# Completing a square for each off-diagonal term: 4 electrons in 4 orbitals of cytosine with its C6–O bond stretched to 2.85 Å

Cytosine (C₄H₅N₃O, SMILES Nc1cc[nH]c(=O)n1, with its heavy atoms numbered from the left), with its C6–O bond stretched from 1.21 to 2.85 Å. It lies in the xy plane. Bond lengths in Å: C6–N8 1.35; C2–N8 1.31. We keep 4 electrons in 4 localized RHF/6-31G orbitals, and freeze the other 54. Filled in the mean field: 1 = sp(C6), 2 = πz(C2–N8–C6). Empty: 3 = πz*(C2–N8), 4 = p(O). Only the repulsion integrals that round to at least 20 millihartree in size are kept, and the mean field of the others is included in h.

H = Σ h_pq E_pq + ½ Σ (pq|rs) (E_pq E_rs − δ_qr E_ps), where E_pq = a†_p↑ a_q↑ + a†_p↓ a_q↓. It is defined by these rounded integrals, in units of 10 millihartree, with h_pq = h_qp and (pq|rs) = (qp|rs) = (rs|pq). Any others are zero.
h11 = −164, h22 = −154, h33 = −82, h44 = −68, h14 = 14, h23 = 15
(11|11) = 64, (11|22) = 30, (11|33) = 20, (11|44) = 26, (22|22) = 48, (22|33) = 39, (22|44) = 15, (33|33) = 49, (33|44) = 11, (44|44) = 77
(14|14) = 3, (23|23) = 8
(11|14) = −8, (11|23) = −4, (22|14) = −3, (22|23) = −7, (33|14) = −2, (33|23) = 4, (44|14) = 8

Proved bounds are rounded outwards, the gaps between them come from the printed numbers, and a number after “at most” is rounded up. Means, estimates and other approximate numbers below are rounded one at a time, so a list of them can miss its exact total in the last digit, and one that shows as zero may just be small. The bounds and gains that are used to compare choices come from unrounded coefficients, so a proof with rounded ones can differ from them. Choices that are combined are tuned again together, so their gains do not simply add.

The aim is to bound the lowest energy E with two up and two down electrons from below, by using the Cauchy–Schwarz inequality to trade every term that moves electrons for terms that only count them.

## A trial state

H is small enough to diagonalize numerically, so we use the ground state and its energy to choose a short trial state, allowing up to nine configurations and 30 determinants in all. For an upper bound, mix these configurations, where |2200⟩ means a†_1↑ a†_1↓ a†_2↑ a†_2↓ acting on the vacuum, and so on:
φ1 = |2200⟩
φ2 = |2020⟩
φ3 = |0202⟩
The determinant |2200⟩ has the energy −2·164 − 2·154 + 64 + 48 + 4·30 = −404. By the Slater–Condon rules, the lower triangle of ⟨φi|H + 404|φj⟩ is
φ1: 0
φ2: 8, 105
φ3: 3, 0, 145
Take ψ = 50 φ1 − 4 φ2 − φ3. Then ⟨ψ|H + 404|ψ⟩ = −1675 and ⟨ψ|ψ⟩ = 2517, so E ≤ −404 − 1675/2517 ≤ −404.66.

## The terms to pay for

Write a1 = a_1↑ and b1 = a_1↓, x1 = a1†a1 and y1 = b1†b1 for their occupations, x1′ = 1 − x1, and so on. Let D be the part of H that is diagonal in these occupations. The ground state can be taken even or odd under reversing all spins. Then a term and its mirror image have the same mean, so we add their coefficients, and we average over each determinant and its mirror image. Measured from −404, D has the values
|2200⟩ 0, |↑20↓⟩ 28, |2↑0↓⟩ 42, |2↑↓0⟩ 43, |↑2↓0⟩ 48, |↑↓↓↑⟩ 66, |↑↓↑↓⟩ 77, |↑↑↓↓⟩ 77, |20↑↓⟩ 90, |2020⟩ 105, |02↑↓⟩ 105, |↑↓20⟩ 111, |↑↓02⟩ 136, |↑02↓⟩ 145, |0202⟩ 145, |0220⟩ 169, |0↑2↓⟩ 174, |2002⟩ 179, |↑0↓2⟩ 190, |0↑↓2⟩ 200, |0022⟩ 274

The amplitude of a single hop can depend on the other occupations. Wherever the hop can act, we can rewrite it by using x + x′ = 1 and the fixed numbers of electrons: the x add up to 2 and the y add up to 2. We choose the form whose pieces will be cheapest, which usually means factors that are rarely 1 in ψ:
a3†a2: 30 − 8 x1 − 8 y1 − 14 y2 + 8 y3 becomes 8 x1′ + 8 y1′ + 14 y2′ + 8 y3
a4†a1: 28 − 16 y1 − 6 x2 − 6 y2 − 4 x3 − 4 y3 + 16 y4 becomes 12 y1′ + 2 x2′ + 2 y2′ + 20 y4

The rest of H is then Σ t (X + X†), with these terms.

| term | X | t | 2t ⟨X⟩ in ψ |
| --- | --- | --- | --- |
| 1 | a1†b4†b1a4 | 3 | 0.00 |
| 2 | a2†b3†b2a3 | 8 | 0.00 |
| 3 | a3†b3†b2a2 | 8 | −1.27 |
| 4 | a4†b4†b1a1 | 3 | −0.12 |
| 5 | x1′a3†a2 | 8 | 0.00 |
| 6 | y1′a3†a2 | 8 | 0.00 |
| 7 | y2′a3†a2 | 14 | 0.00 |
| 8 | y3a3†a2 | 8 | 0.00 |
| 9 | y1′a4†a1 | 12 | 0.00 |
| 10 | x2′a4†a1 | 2 | 0.00 |
| 11 | y2′a4†a1 | 2 | 0.00 |
| 12 | y4a4†a1 | 20 | 0.00 |

## Choosing how to factor each term

If X = ±A†B, and α and β are positive with αβ ≥ t², then
α A†A + β B†B + t (X + X†) = (αA ± tB)†(αA ± tB)/α + (β − t²/α) B†B ≥ 0.
So the term can be traded for −α A†A − β B†B, which is diagonal. In a state where these two have the means p and q, the best ratio is α/β = q/p, and the trade costs 2|t| √(pq). We want the factoring with the smallest pq, among those with at most two fermion operators in each factor. To estimate p and q, use ψ, adding 0.001 to the probability of every determinant, without normalizing again, so that none is free.

Term 2, a2†b3†b2a3:
(b3a2)†(b2a3): ⟨x2y3⟩ ≈ 0.009 and ⟨x3y2⟩ ≈ 0.009, which costs about 0.14
−(b2†a2)†(b3†a3): ⟨x2y2′⟩ ≈ 0.009 and ⟨x3y3′⟩ ≈ 0.009, which costs about 0.14
(a3†a2)†(b3†b2): ⟨x2x3′⟩ ≈ 1.0056 and ⟨y2y3′⟩ ≈ 1.0056, which costs about 16.09
(b2†b3)†(a2†a3): ⟨y2′y3⟩ ≈ 0.018 and ⟨x2′x3⟩ ≈ 0.018, which costs about 0.29
−(a3†b3)†(a2†b2): ⟨x3′y3⟩ ≈ 0.009 and ⟨x2′y2⟩ ≈ 0.009, which costs about 0.14
(a3†b2†)†(a2†b3†): ⟨x3′y2′⟩ ≈ 0.009 and ⟨x2′y3′⟩ ≈ 0.009, which costs about 0.14
Take (b3a2)†(b2a3).

Term 3, a3†b3†b2a2:
(b3a3)†(b2a2): ⟨x3y3⟩ ≈ 0.0154 and ⟨x2y2⟩ ≈ 1.0026, which costs about 1.99
−(b2†a3)†(b3†a2): ⟨x3y2′⟩ ≈ 0.0154 and ⟨x2y3′⟩ ≈ 1.0026, which costs about 1.99
(a2†a3)†(b3†b2): ⟨x2′x3⟩ ≈ 0.01836 and ⟨y2y3′⟩ ≈ 1.00564, which costs about 2.17
(b2†b3)†(a3†a2): ⟨y2′y3⟩ ≈ 0.01836 and ⟨x2x3′⟩ ≈ 1.00564, which costs about 2.17
−(a2†b3)†(a3†b2): ⟨x2′y3⟩ ≈ 0.0154 and ⟨x3′y2⟩ ≈ 1.0026, which costs about 1.99
(a2†b2†)†(a3†b3†): ⟨x2′y2′⟩ ≈ 0.0154 and ⟨x3′y3′⟩ ≈ 1.0026, which costs about 1.99
Take (b3a3)†(b2a2).

Term 6, y1′a3†a2:
(b1†a3)†(b1†a2): ⟨x3y1′⟩ ≈ 0.0090 and ⟨x2y1′⟩ ≈ 0.0094, which costs about 0.15
−(a2†b1†)†(a3†b1†): ⟨x2′y1′⟩ ≈ 0.0090 and ⟨x3′y1′⟩ ≈ 0.0094, which costs about 0.15
(y1′)†(a3†a2): ⟨y1′⟩ ≈ 0.0184 and ⟨x2x3′⟩ ≈ 1.0056, which costs about 2.18
(a2†a3)†(y1′): ⟨x2′x3⟩ ≈ 0.018 and ⟨y1′⟩ ≈ 0.018, which costs about 0.29
Take (b1†a3)†(b1†a2).

Term 12, y4a4†a1:
(b4a4)†(b4a1): ⟨x4y4⟩ ≈ 0.0094 and ⟨x1y4⟩ ≈ 0.0090, which costs about 0.37
−(a1†b4)†(a4†b4): ⟨x1′y4⟩ ≈ 0.0094 and ⟨x4′y4⟩ ≈ 0.0090, which costs about 0.37
(y4)†(a4†a1): ⟨y4⟩ ≈ 0.0184 and ⟨x1x4′⟩ ≈ 1.0116, which costs about 5.46
(a1†a4)†(y4): ⟨x1′x4⟩ ≈ 0.0124 and ⟨y4⟩ ≈ 0.0184, which costs about 0.60
Take (b4a4)†(b4a1).

## Balancing the squares

Factor the other terms by the same rule. The bound will be the lowest value of what is left of D, so no determinant may be lowered too far. Each proof is tuned with a small margin for rounding and a slight preference for small α and β, which can lower its bound a little. With the ratios that suit ψ, |2200⟩ would be left at about −1.3. Shifting the ratios numerically, to make the lowest value as high as possible, gives these.

| term | t | X | α A†A | β B†B | slack in ψ |
| --- | --- | --- | --- | --- | --- |
| 1 | 3 | (b4a1)†(b1a4) | 3 x1y4 | 3 x4y1 | 0.00 |
| 2 | 8 | (b3a2)†(b2a3) | 8 x2y3 | 8 x3y2 | 0.00 |
| 3 | 8 | (b3a3)†(b2a2) | 73.9 x3y3 | 0.87 x2y2 | 0.06 |
| 4 | 3 | (b4a4)†(b1a1) | 79 x4y4 | 0.12 x1y1 | 0.03 |
| 5 | 8 | −(a1†a2†)†(a1†a3†) | 31.1 x1′x2′ | 2.06 x1′x3′ | 0.00 |
| 6 | 8 | (b1†a3)†(b1†a2) | 3.64 x3y1′ | 17.6 x2y1′ | 0.01 |
| 7 | 14 | (b2†a3)†(b2†a2) | 14.3 x3y2′ | 13.71 x2y2′ | 0.09 |
| 8 | 8 | (b3a3)†(b3a2) | 5.72 x3y3 | 11.2 x2y3 | 0.04 |
| 9 | 12 | (b1†a4)†(b1†a1) | 29.6 x4y1′ | 4.87 x1y1′ | 0.01 |
| 10 | 2 | (a1†a2†)†(a2†a4†) | 15 x1′x2′ | 0.27 x2′x4′ | 0.00 |
| 11 | 2 | (b2†a4)†(b2†a1) | 0.98 x4y2′ | 4.12 x1y2′ | 0.03 |
| 12 | 20 | (b4a4)†(b4a1) | 15.75 x4y4 | 25.4 x1y4 | 0.01 |

What is left of D is
|2200⟩ −0.99, |↑20↓⟩ −0.835, |2↑0↓⟩ 17.265, |2↑↓0⟩ 20.23, |↑2↓0⟩ 22.295, |↑↓↓↑⟩ 34.76, |↑↓↑↓⟩ 34.935, |↑↑↓↓⟩ 4.5, |20↑↓⟩ 62.285, |2020⟩ 6.57, |02↑↓⟩ 55.28, |↑↓20⟩ −0.615, |↑↓02⟩ −0.06, |↑02↓⟩ 5.39, |0202⟩ 0.12, |0220⟩ 40.07, |0↑2↓⟩ 16.485, |2002⟩ 47.63, |↑0↓2⟩ 29.075, |0↑↓2⟩ 20.005, |0022⟩ 5.01
Its lowest value gives E ≥ −404 − 0.99 = −404.99. That is at most 0.33 below the upper bound. The slacks in the table account for 0.28, and determinants that are left above the lowest for 0.05.

## Looking for better squares

No ratios can do much better with these squares, because they can't rule out a mixture of determinants with about these probabilities, each including its mirror image, in which the terms lower the energy by as much as the squares allow:
|2200⟩ 0.986, |↑20↓⟩ 0.00098, |↑↑↓↓⟩ 0.000034, |↑↓20⟩ 0.011, |↑↓02⟩ 0.00064, |0202⟩ 0.00067, |0022⟩ 0.000064
These are rounded, and any under 0.000001 are left out, so they may not add up to exactly 1.

A new square can help only if it rules that mixture out.
- Another factoring can help only if its pq is smaller for the mixture.
- Putting 1 = a†a + aa† between A† and B, for any spin orbital, gives factors with one more fermion operator, which lower fewer determinants.
- A square of two products lets its term lower the energy, whatever its sign in ψ. If the term doesn't really lower the energy, add a third product that cancels the other two on ψ. Its cross terms change other terms' coefficients.

For each term, we scan all the other factorings, and all the ways to insert 1 just once in its present factoring, to find which cost least for the mixture. We also scan the terms' factors for a third product that cancels well. The candidates are the most promising few of each kind, judged by their costs and by the terms' signs in ψ.

With the best unrounded ratios, the squares so far give about −404.97. Here are the candidates that the scan picks, with costs from the unrounded probabilities, and each with the rise from that when all the ratios are balanced again (computed, not proved).
1. Factor some of term 3 as (a2†b2†)†(a3†b3†). Its cost for the mixture goes from 1.70 to 0.13. Rise: 0.18.
2. Insert x2 + x2′ in term 3, for −(a2†b3a3)†(x2b2). Its cost for the mixture goes from 1.70 to 1.21. Rise: 0.18.
3. Factor some of term 7 as −(a2†b2†)†(a3†b2†). Its cost for the mixture goes from 0.16 to 0.00. Rise: 0.13.
4. Insert x2 + x2′ in term 7, for −(a2†b2†a3)†(x2b2†). Its cost for the mixture goes from 0.16 to 0.02. Rise: 0.08.
5. Insert x3 + x3′ in term 8, for −(x3b3)†(a3†b3a2). Its cost for the mixture goes from 0.13 to 0.01. Rise: 0.09.
We add them in turn, largest rise first, and keep up to four that each gain more than 0.03 plus 6% of the gap to the upper bound, both alone and on top of those already kept. If together they close less than 15% of that gap, we keep none.
Take candidate 2, for a bound of about −404.79.

What can't be ruled out now is a mixture of determinants with about these probabilities, each including its mirror image, in which the terms lower the energy by as much as the squares allow:
|2200⟩ 0.991, |2↑↓0⟩ 0.00020, |↑↑↓↓⟩ 0.00044, |2020⟩ 0.0066, |↑↓02⟩ 0.0018, |↑02↓⟩ 0.00018
These are rounded, and any under 0.000001 are left out, so they may not add up to exactly 1.

With the best unrounded ratios, the squares so far give about −404.79. Here are the candidates that the scan picks, with costs from the unrounded probabilities, and each with the rise from that when all the ratios are balanced again (computed, not proved).
1. Factor some of term 4 as (a1†b1†)†(a4†b4†). Its cost for the mixture goes from 0.25 to 0.00. Rise: 0.05.
2. Insert x1 + x1′ in term 4, for −(a1†b4a4)†(x1b1). Its cost for the mixture goes from 0.25 to 0.18. Rise: 0.05.
3. Insert y4 + y4′ in term 7, for (b2†b4a3)†(b2†b4a2) + (b2†b4†a3)†(b2†b4†a2). Its cost for the mixture goes from 0.08 to 0.03. Rise: 0.02.
4. Factor some of term 12 as −(a1†b4)†(a4†b4). Its cost for the mixture goes from 0.06 to 0.02. Rise: 0.03.
5. Insert x4 + x4′ in term 12, for −(x4b4)†(a4†b4a1). Its cost for the mixture goes from 0.06 to 0.03. Rise: 0.02.
Take candidate 1, for a bound of about −404.74.

We allow only two rounds, so we stop here.

## The improved proof

| term | t | X | α A†A | β B†B | slack in ψ |
| --- | --- | --- | --- | --- | --- |
| 1 | 3 | (b4a1)†(b1a4) | 3 x1y4 | 3 x4y1 | 0.00 |
| 2 | 8 | (b3a2)†(b2a3) | 8 x2y3 | 8 x3y2 | 0.00 |
| 3 | 8 | −(a2†b3a3)†(x2b2) | 97 x2′x3y3 | 0.66 x2y2 | 0.00 |
| 4 | 1.7 | (b4a4)†(b1a1) | 60 x4y4 | 0.05 x1y1 | 0.01 |
| 4 | 1.3 | (a1†b1†)†(a4†b4†) | 45 x1′y1′ | 0.04 x4′y4′ | 0.01 |
| 5 | 8 | −(a1†a2†)†(a1†a3†) | 10.8 x1′x2′ | 5.93 x1′x3′ | 0.00 |
| 6 | 8 | (b1†a3)†(b1†a2) | 10.8 x3y1′ | 5.93 x2y1′ | 0.00 |
| 7 | 14 | (b2†a3)†(b2†a2) | 4.41 x3y2′ | 44.5 x2y2′ | 0.03 |
| 8 | 8 | (b3a3)†(b3a2) | 2.52 x3y3 | 25.4 x2y3 | 0.02 |
| 9 | 12 | (b1†a4)†(b1†a1) | 10.07 x4y1′ | 14.3 x1y1′ | 0.00 |
| 10 | 2 | (a1†a2†)†(a2†a4†) | 7.5 x1′x2′ | 0.54 x2′x4′ | 0.00 |
| 11 | 2 | (b2†a4)†(b2†a1) | 7.5 x4y2′ | 0.54 x1y2′ | 0.00 |
| 12 | 20 | (b4a4)†(b4a1) | 16.81 x4y4 | 23.8 x1y4 | 0.01 |

What is left of D is
|2200⟩ −0.75, |↑20↓⟩ −0.64, |2↑0↓⟩ 4.53, |2↑↓0⟩ −0.58, |↑2↓0⟩ 16.485, |↑↓↓↑⟩ 29.36, |↑↓↑↓⟩ −0.385, |↑↑↓↓⟩ −0.385, |20↑↓⟩ 68.285, |2020⟩ −0.1, |02↑↓⟩ 19.31, |↑↓20⟩ 1.965, |↑↓02⟩ 3.14, |↑02↓⟩ 0.18, |0202⟩ 0.6, |0220⟩ 62.65, |0↑2↓⟩ 4.875, |2002⟩ 64.3, |↑0↓2⟩ 66.98, |0↑↓2⟩ 0.94, |0022⟩ 1.59
Its lowest value gives E ≥ −404 − 0.75 = −404.75. That is at most 0.09 below the upper bound. The slacks in the table account for 0.08, and determinants that are left above the lowest for 0.00. Rounding accounts for the remaining 0.01.

## Result

So −404.75 ≤ E ≤ −404.66 is proved for this Hamiltonian. The window is 0.09 wide (about 0.90 millihartree), against the 0.66 by which the upper bound lies below the lowest determinant. Diagonalizing in floating point gives E ≈ −404.70, which isn't part of the proof.

# The same method for 4 electrons in 4 orbitals of cytosine with its C6–O bond stretched to 1.65 Å

Cytosine (C₄H₅N₃O, SMILES Nc1cc[nH]c(=O)n1, with its heavy atoms numbered from the left), with its C6–O bond stretched from 1.21 to 1.65 Å. Bond lengths in Å: C6–N8 1.35; C2–N8 1.31. We keep 4 electrons in 4 localized RHF/6-31G orbitals, and freeze the other 54. Filled in the mean field: 1 = σ(C6–O), 2 = π(C2–N8–C6). Empty: 3 = π*(C2–N8), 4 = σ*(C6–O). Only the repulsion integrals that round to at least 20 millihartree in size are kept, and the mean field of the others is included in h.

H = Σ h_pq E_pq + ½ Σ (pq|rs) (E_pq E_rs − δ_qr E_ps), where E_pq = a†_p↑ a_q↑ + a†_p↓ a_q↓. It is defined by these rounded integrals, in units of 10 millihartree, with h_pq = h_qp and (pq|rs) = (qp|rs) = (rs|pq). Any others are zero.
h11 = −185, h22 = −154, h33 = −81, h44 = −115, h14 = −14, h23 = 14
(11|11) = 65, (11|22) = 28, (11|33) = 19, (11|44) = 61, (22|22) = 49, (22|33) = 39, (22|44) = 25, (33|33) = 49, (33|44) = 17, (44|44) = 67
(14|14) = 18, (23|23) = 8
(11|14) = 3, (11|23) = −4, (22|14) = 6, (22|23) = −7, (33|14) = 3, (33|23) = 4, (44|14) = −8, (44|23) = −3

The aim is to bound the lowest energy E with two up and two down electrons from below, by using the Cauchy–Schwarz inequality to trade every term that moves electrons for terms that only count them.

## A trial state

H is small enough to diagonalize numerically, so we use the ground state and its energy to choose a short trial state, allowing up to nine configurations and 30 determinants in all. For an upper bound, mix these configurations, where |↑20↓⟩ means a†_1↑ a†_2↑ a†_2↓ a†_4↓ acting on the vacuum, and so on:
φ1 = |2200⟩
φ2 = |0202⟩
φ3 = |2020⟩
φ4 = |↑20↓⟩ − |↓20↑⟩
φ5 = |2↑↓0⟩ − |2↓↑0⟩
The determinant |2200⟩ has the energy −2·185 − 2·154 + 65 + 49 + 4·28 = −452. By the Slater–Condon rules, the lower triangle of ⟨φi|H + 452|φj⟩ is
φ1: 0
φ2: 18, 130
φ3: 8, 0, 110
φ4: 2, −20, 0, 156
φ5: −2, 0, 20, 0, 106
Take ψ = 100 φ1 − 14 φ2 − 8 φ3 − 3 φ4 + 3 φ5. Then ⟨ψ|H + 452|ψ⟩ = −33362 and ⟨ψ|ψ⟩ = 10296, so E ≤ −452 − 33362/10296 ≤ −455.24.

## The terms to pay for

The ground state can be taken even or odd under reversing all spins. Then a term and its mirror image have the same mean, so we add their coefficients, and we average over each determinant and its mirror image. Measured from −452, D has the values
|2200⟩ 0, |2↑↓0⟩ 45, |↑20↓⟩ 60, |2↑0↓⟩ 63, |↑2↓0⟩ 72, |↑↓↓↑⟩ 80, |↑↓↑↓⟩ 106, |↑↑↓↓⟩ 106, |2020⟩ 110, |20↑↓⟩ 110, |0202⟩ 130, |↑↓02⟩ 132, |02↑↓⟩ 134, |↑↓20⟩ 136, |↑02↓⟩ 172, |0↑↓2⟩ 177, |↑0↓2⟩ 180, |2002⟩ 192, |0↑2↓⟩ 199, |0220⟩ 220, |0022⟩ 244

The amplitude of a single hop can depend on the other occupations. Wherever the hop can act, we can rewrite it by using x + x′ = 1 and the fixed numbers of electrons: the x add up to 2 and the y add up to 2. We choose the form whose pieces will be cheapest, which usually means factors that are rarely 1 in ψ:
a3†a2: 28 − 8 x1 − 8 y1 − 14 y2 + 8 y3 − 6 x4 − 6 y4 becomes 2 x1′ + 2 y1′ + 6 y2′ − 2 y2 + 14 y3
a4†a1: −28 + 6 y1 + 12 x2 + 12 y2 + 6 x3 + 6 y3 − 16 y4 becomes −6 x2′ − 6 y2′ + 2 y4′ − 20 y4

The rest of H is then Σ t (X + X†), with these terms.

| term | X | t | 2t ⟨X⟩ in ψ |
| --- | --- | --- | --- |
| 1 | a1†b4†b1a4 | 18 | 0.03 |
| 2 | a2†b3†b2a3 | 8 | 0.01 |
| 3 | a3†b3†b2a2 | 8 | −1.24 |
| 4 | a4†b4†b1a1 | 18 | −4.90 |
| 5 | x1′a3†a2 | 2 | 0.00 |
| 6 | y1′a3†a2 | 2 | 0.00 |
| 7 | y2a3†a2 | −2 | −0.12 |
| 8 | y2′a3†a2 | 6 | −0.03 |
| 9 | y3a3†a2 | 14 | −0.07 |
| 10 | x2′a4†a1 | −6 | 0.00 |
| 11 | y2′a4†a1 | −6 | 0.00 |
| 12 | y4a4†a1 | −20 | −0.16 |
| 13 | y4′a4†a1 | 2 | −0.12 |

## Choosing how to factor each term

Term 1, a1†b4†b1a4:
(b4a1)†(b1a4): ⟨x1y4⟩ ≈ 0.010 and ⟨x4y1⟩ ≈ 0.010, which costs about 0.36
−(b1†a1)†(b4†a4): ⟨x1y1′⟩ ≈ 0.010 and ⟨x4y4′⟩ ≈ 0.010, which costs about 0.36
(a4†a1)†(b4†b1): ⟨x1x4′⟩ ≈ 0.9921 and ⟨y1y4′⟩ ≈ 0.9921, which costs about 35.72
(b1†b4)†(a1†a4): ⟨y1′y4⟩ ≈ 0.032 and ⟨x1′x4⟩ ≈ 0.032, which costs about 1.15
−(a4†b4)†(a1†b1): ⟨x4′y4⟩ ≈ 0.010 and ⟨x1′y1⟩ ≈ 0.010, which costs about 0.36
(a4†b1†)†(a1†b4†): ⟨x4′y1′⟩ ≈ 0.010 and ⟨x1′y4′⟩ ≈ 0.010, which costs about 0.36
Take (b4a1)†(b1a4).

Term 3, a3†b3†b2a2:
(b3a3)†(b2a2): ⟨x3y3⟩ ≈ 0.0152 and ⟨x2y2⟩ ≈ 1.0010, which costs about 1.97
−(b2†a3)†(b3†a2): ⟨x3y2′⟩ ≈ 0.0152 and ⟨x2y3′⟩ ≈ 1.0010, which costs about 1.97
(a2†a3)†(b3†b2): ⟨x2′x3⟩ ≈ 0.0191 and ⟨y2y3′⟩ ≈ 1.0049, which costs about 2.22
(b2†b3)†(a3†a2): ⟨y2′y3⟩ ≈ 0.0191 and ⟨x2x3′⟩ ≈ 1.0049, which costs about 2.22
−(a2†b3)†(a3†b2): ⟨x2′y3⟩ ≈ 0.0152 and ⟨x3′y2⟩ ≈ 1.0010, which costs about 1.97
(a2†b2†)†(a3†b3†): ⟨x2′y2′⟩ ≈ 0.0152 and ⟨x3′y3′⟩ ≈ 1.0010, which costs about 1.97
Take (b3a3)†(b2a2).

Term 4, a4†b4†b1a1:
(b4a4)†(b1a1): ⟨x4y4⟩ ≈ 0.028 and ⟨x1y1⟩ ≈ 0.988, which costs about 5.99
−(b1†a4)†(b4†a1): ⟨x4y1′⟩ ≈ 0.028 and ⟨x1y4′⟩ ≈ 0.988, which costs about 5.99
(a1†a4)†(b4†b1): ⟨x1′x4⟩ ≈ 0.032 and ⟨y1y4′⟩ ≈ 0.992, which costs about 6.41
(b1†b4)†(a4†a1): ⟨y1′y4⟩ ≈ 0.032 and ⟨x1x4′⟩ ≈ 0.992, which costs about 6.41
−(a1†b4)†(a4†b1): ⟨x1′y4⟩ ≈ 0.028 and ⟨x4′y1⟩ ≈ 0.988, which costs about 5.99
(a1†b1†)†(a4†b4†): ⟨x1′y1′⟩ ≈ 0.028 and ⟨x4′y4′⟩ ≈ 0.988, which costs about 5.99
Take (b4a4)†(b1a1).

Term 11, y2′a4†a1:
(b2†a4)†(b2†a1): ⟨x4y2′⟩ ≈ 0.009 and ⟨x1y2′⟩ ≈ 0.016, which costs about 0.14
−(a1†b2†)†(a4†b2†): ⟨x1′y2′⟩ ≈ 0.009 and ⟨x4′y2′⟩ ≈ 0.016, which costs about 0.14
(y2′)†(a4†a1): ⟨y2′⟩ ≈ 0.025 and ⟨x1x4′⟩ ≈ 0.992, which costs about 1.89
(a1†a4)†(y2′): ⟨x1′x4⟩ ≈ 0.032 and ⟨y2′⟩ ≈ 0.025, which costs about 0.34
Take (b2†a4)†(b2†a1).

Term 12, y4a4†a1:
(b4a4)†(b4a1): ⟨x4y4⟩ ≈ 0.028 and ⟨x1y4⟩ ≈ 0.010, which costs about 0.67
−(a1†b4)†(a4†b4): ⟨x1′y4⟩ ≈ 0.028 and ⟨x4′y4⟩ ≈ 0.010, which costs about 0.67
(y4)†(a4†a1): ⟨y4⟩ ≈ 0.0379 and ⟨x1x4′⟩ ≈ 0.9921, which costs about 7.76
(a1†a4)†(y4): ⟨x1′x4⟩ ≈ 0.032 and ⟨y4⟩ ≈ 0.038, which costs about 1.39
Take (b4a4)†(b4a1).

## Balancing the squares

Factor the other terms by the same rule. With the ratios that suit ψ, |↑↓02⟩ would be left at about −29.8. Shifting the ratios numerically, to make the lowest value as high as possible, gives these.

| term | t | X | α A†A | β B†B | slack in ψ |
| --- | --- | --- | --- | --- | --- |
| 1 | 18 | (b4a1)†(b1a4) | 18 x1y4 | 18 x4y1 | 0.06 |
| 2 | 8 | (b3a2)†(b2a3) | 8 x2y3 | 8 x3y2 | 0.03 |
| 3 | 8 | (b3a3)†(b2a2) | 82 x3y3 | 0.79 x2y2 | 0.05 |
| 4 | 18 | (b4a4)†(b1a1) | 85.7 x4y4 | 3.79 x1y1 | 0.45 |
| 5 | 2 | −(a1†a2†)†(a1†a3†) | 6.9 x1′x2′ | 0.58 x1′x3′ | 0.01 |
| 6 | 2 | (b1†a3)†(b1†a2) | 6.2 x3y1′ | 0.65 x2y1′ | 0.01 |
| 7 | −2 | (b2a3)†(b2a2) | 36 x3y2 | 0.12 x2y2 | 0.03 |
| 8 | 6 | (b2†a3)†(b2†a2) | 9.8 x3y2′ | 3.68 x2y2′ | 0.04 |
| 9 | 14 | (b3a3)†(b3a2) | 7.91 x3y3 | 24.8 x2y3 | 0.01 |
| 10 | −6 | (a1†a2†)†(a2†a4†) | 14.3 x1′x2′ | 2.52 x2′x4′ | 0.02 |
| 11 | −6 | (b2†a4)†(b2†a1) | 4.45 x4y2′ | 8.1 x1y2′ | 0.06 |
| 12 | −20 | (b4a4)†(b4a1) | 14.71 x4y4 | 27.2 x1y4 | 0.14 |
| 13 | 2 | (b4†a4)†(b4†a1) | 46 x4y4′ | 0.09 x1y4′ | 0.01 |

What is left of D is
|2200⟩ −4.79, |2↑↓0⟩ −4.43, |↑20↓⟩ 3.875, |2↑0↓⟩ −1.325, |↑2↓0⟩ 32.32, |↑↓↓↑⟩ 50.215, |↑↓↑↓⟩ 4.285, |↑↑↓↓⟩ −3.815, |2020⟩ −4.21, |20↑↓⟩ 35.08, |0202⟩ 27.45, |↑↓02⟩ −4.365, |02↑↓⟩ 67.65, |↑↓20⟩ −3.455, |↑02↓⟩ −3.545, |0↑↓2⟩ 19.81, |↑0↓2⟩ 23.99, |2002⟩ 12.05, |0↑2↓⟩ 23.825, |0220⟩ 45.53, |0022⟩ 12.03
Its lowest value gives E ≥ −452 − 4.79 = −456.79. That is at most 1.55 below the upper bound. The slacks in the table account for 0.92, and determinants that are left above the lowest for 0.63.

## Looking for better squares

No ratios can do much better with these squares, because they can't rule out a mixture of determinants with about these probabilities, each including its mirror image, in which the terms lower the energy by as much as the squares allow:
|2200⟩ 0.944, |2↑↓0⟩ 0.0025, |↑↑↓↓⟩ 0.0031, |2020⟩ 0.0085, |↑↓02⟩ 0.042, |↑02↓⟩ 0.00032
These are rounded, and any under 0.000001 are left out, so they may not add up to exactly 1.

With the best unrounded ratios, the squares so far give about −456.73. Here are the candidates that the scan picks, with costs from the unrounded probabilities, and each with the rise from that when all the ratios are balanced again (computed, not proved).
1. Insert x4 + x4′ in term 1, for −(a4†b4a1)†(x4b1). Its cost for the mixture goes from 0.81 to 0.22. Rise: 0.49.
2. Square b4a1 + b1a4 − 0.43 b4a4 for term 1. That term's full cost for the mixture is 0.81, and it contributes 0.03 in ψ. Rise: 0.67.
3. Factor some of term 4 as (a1†b1†)†(a4†b4†). Its cost for the mixture goes from 7.19 to 0.00. Rise: 1.07.
4. Insert x1 + x1′ in term 4, for −(a1†b4a4)†(x1b1). Its cost for the mixture goes from 7.19 to 5.08. Rise: 1.07.
5. Square b2†a3 + b2†a2 − 1.7 b3†a3 for term 8. That term's full cost for the mixture is 0.17, and it contributes −0.03 in ψ. Rise: 0.05.
6. Square b3a3 + b3a2 + 1.7 b2a3 for term 9. That term's full cost for the mixture is 0.14, and it contributes −0.07 in ψ. Rise: 0.06.
7. Factor some of term 12 as −(a1†b4)†(a4†b4). Its cost for the mixture goes from 1.23 to 0.24. Rise: 0.75.
8. Insert x4 + x4′ in term 12, for −(x4b4)†(a4†b4a1). Its cost for the mixture goes from 1.23 to 0.34. Rise: 0.64.
Take candidates 2 and 3, for a bound of about −455.52. The other large rises overlap with these.

What can't be ruled out now is a mixture of determinants with about these probabilities, each including its mirror image, in which the terms lower the energy by as much as the squares allow:
|2200⟩ 0.972, |2↑↓0⟩ 0.00069, |2↑0↓⟩ 0.00082, |2020⟩ 0.0012, |0202⟩ 0.016, |↑↓02⟩ 0.0014, |↑↓20⟩ 0.0043, |0↑↓2⟩ 0.00072, |0↑2↓⟩ 0.0014, |0022⟩ 0.0021
These are rounded, and any under 0.000001 are left out, so they may not add up to exactly 1.

With the best unrounded ratios, the squares so far give about −455.52. Here are the candidates that the scan picks, with costs from the unrounded probabilities, and each with the rise from that when all the ratios are balanced again (computed, not proved).
1. Square b3a2 + b2a3 + 0.75 b3a3 for term 2. That term's full cost for the mixture is 0.06, and it contributes 0.01 in ψ. Rise: 0.07.
2. Factor some of term 3 as (a2†b2†)†(a3†b3†). Its cost for the mixture goes from 1.51 to 0.92. Rise: 0.01.
3. Insert x1 + x1′ in term 3, for (b3a3a1)†(b2a2a1) + (a1†b3a3)†(a1†b2a2). Its cost for the mixture goes from 1.51 to 1.07. Rise: 0.02.
4. Insert x3 + x3′ in term 4, for (a1†b1†a3)†(a4†b4†a3) − (a1†a3†b1†)†(a3†a4†b4†). Its cost for the mixture goes from 5.01 to 4.65. Rise: 0.02.
5. Insert y1 + y1′ in term 7, for (b2b1a3)†(b2b1a2) + (b1†b2a3)†(b1†b2a2). Its cost for the mixture goes from 0.24 to 0.10. Rise: 0.01.
6. Square b2†a3 + b2†a2 − 1.7 b3†a3 for term 8. That term's full cost for the mixture is 0.06, and it contributes −0.03 in ψ. Rise: 0.09.
7. Factor some of term 9 as −(a2†b3)†(a3†b3). Its cost for the mixture goes from 0.16 to 0.06. Rise: 0.01.
8. Square b3a3 + b3a2 + 1.7 b2a3 for term 9. That term's full cost for the mixture is 0.16, and it contributes −0.07 in ψ. Rise: 0.07.
Take candidate 6, for a bound of about −455.43.

We allow only two rounds, so we stop here.

## The improved proof

With |A|² = A†A, subtract
23.3|b4a1 + b1a4 − 0.43 b4a4|², which takes 23.3 x1y4 + 23.3 x4y1 + 4.30817 x4y4 from D
6|b2†a3 + b2†a2 − 1.7 b3†a3|², which takes 6 x3y2′ + 6 x2y2′ + 17.34 x3y3′ from D
That leaves t = −5.3 for term 1, t = −2.2 for term 2, t = 0 for term 8, t = 3.8 for term 9 and t = 0.038 for term 12.

| term | t | X | α A†A | β B†B | slack in ψ |
| --- | --- | --- | --- | --- | --- |
| 1 | −5.3 | (b4a1)†(b1a4) | 5.3 x1y4 | 5.3 x4y1 | 0.00 |
| 2 | −2.2 | (b3a2)†(b2a3) | 2.2 x2y3 | 2.2 x3y2 | 0.00 |
| 3 | 8 | (b3a3)†(b2a2) | 90 x3y3 | 0.72 x2y2 | 0.03 |
| 4 | 12.7 | (b4a4)†(b1a1) | 88.6 x4y4 | 1.83 x1y1 | 0.02 |
| 4 | 5.3 | (a1†b1†)†(a4†b4†) | 36 x1′y1′ | 0.79 x4′y4′ | 0.02 |
| 5 | 2 | −(a1†a2†)†(a1†a3†) | 3.38 x1′x2′ | 1.19 x1′x3′ | 0.02 |
| 6 | 2 | (b1†a3)†(b1†a2) | 3.38 x3y1′ | 1.19 x2y1′ | 0.02 |
| 7 | −2 | (b2a3)†(b2a2) | 43 x3y2 | 0.1 x2y2 | 0.02 |
| 9 | 3.8 | (b3a3)†(b3a2) | 1.96 x3y3 | 7.4 x2y3 | 0.00 |
| 10 | −6 | (a1†a2†)†(a2†a4†) | 5.62 x1′x2′ | 6.41 x2′x4′ | 0.05 |
| 11 | −6 | (b2†a4)†(b2†a1) | 6.19 x4y2′ | 5.82 x1y2′ | 0.04 |
| 12 | 0.038 | (b4a4)†(b4a1) | 0.01 x4y4 | 0.16 x1y4 | 0.00 |
| 13 | 2 | (b4†a4)†(b4†a1) | 59 x4y4′ | 0.07 x1y4′ | 0.00 |

What is left of D is
|2200⟩ −3.51, |2↑↓0⟩ −2.875, |↑20↓⟩ −0.19, |2↑0↓⟩ −2.955, |↑2↓0⟩ 33.69, |↑↓↓↑⟩ 35.795, |↑↓↑↓⟩ 0.165, |↑↑↓↓⟩ 0.745, |2020⟩ −2.88, |20↑↓⟩ 26.165, |0202⟩ −2.11817, |↑↓02⟩ 3.71183, |02↑↓⟩ 28.135, |↑↓20⟩ 4.92, |↑02↓⟩ 0.46, |0↑↓2⟩ −1.46317, |↑0↓2⟩ 33.13183, |2002⟩ 27.88183, |0↑2↓⟩ −0.335, |0220⟩ 31.06, |0022⟩ −1.44817
Its lowest value gives E ≥ −452 − 3.51 = −455.51. That is at most 0.27 below the upper bound. The slacks in the table account for 0.22, the squares of three products for 0.00, and determinants that are left above the lowest for 0.04. Rounding accounts for the remaining 0.01.

## Result

So −455.51 ≤ E ≤ −455.24 is proved for this Hamiltonian. The window is 0.27 wide (about 2.7 millihartree), against the 3.24 by which the upper bound lies below the lowest determinant. Diagonalizing in floating point gives E ≈ −455.27, which isn't part of the proof.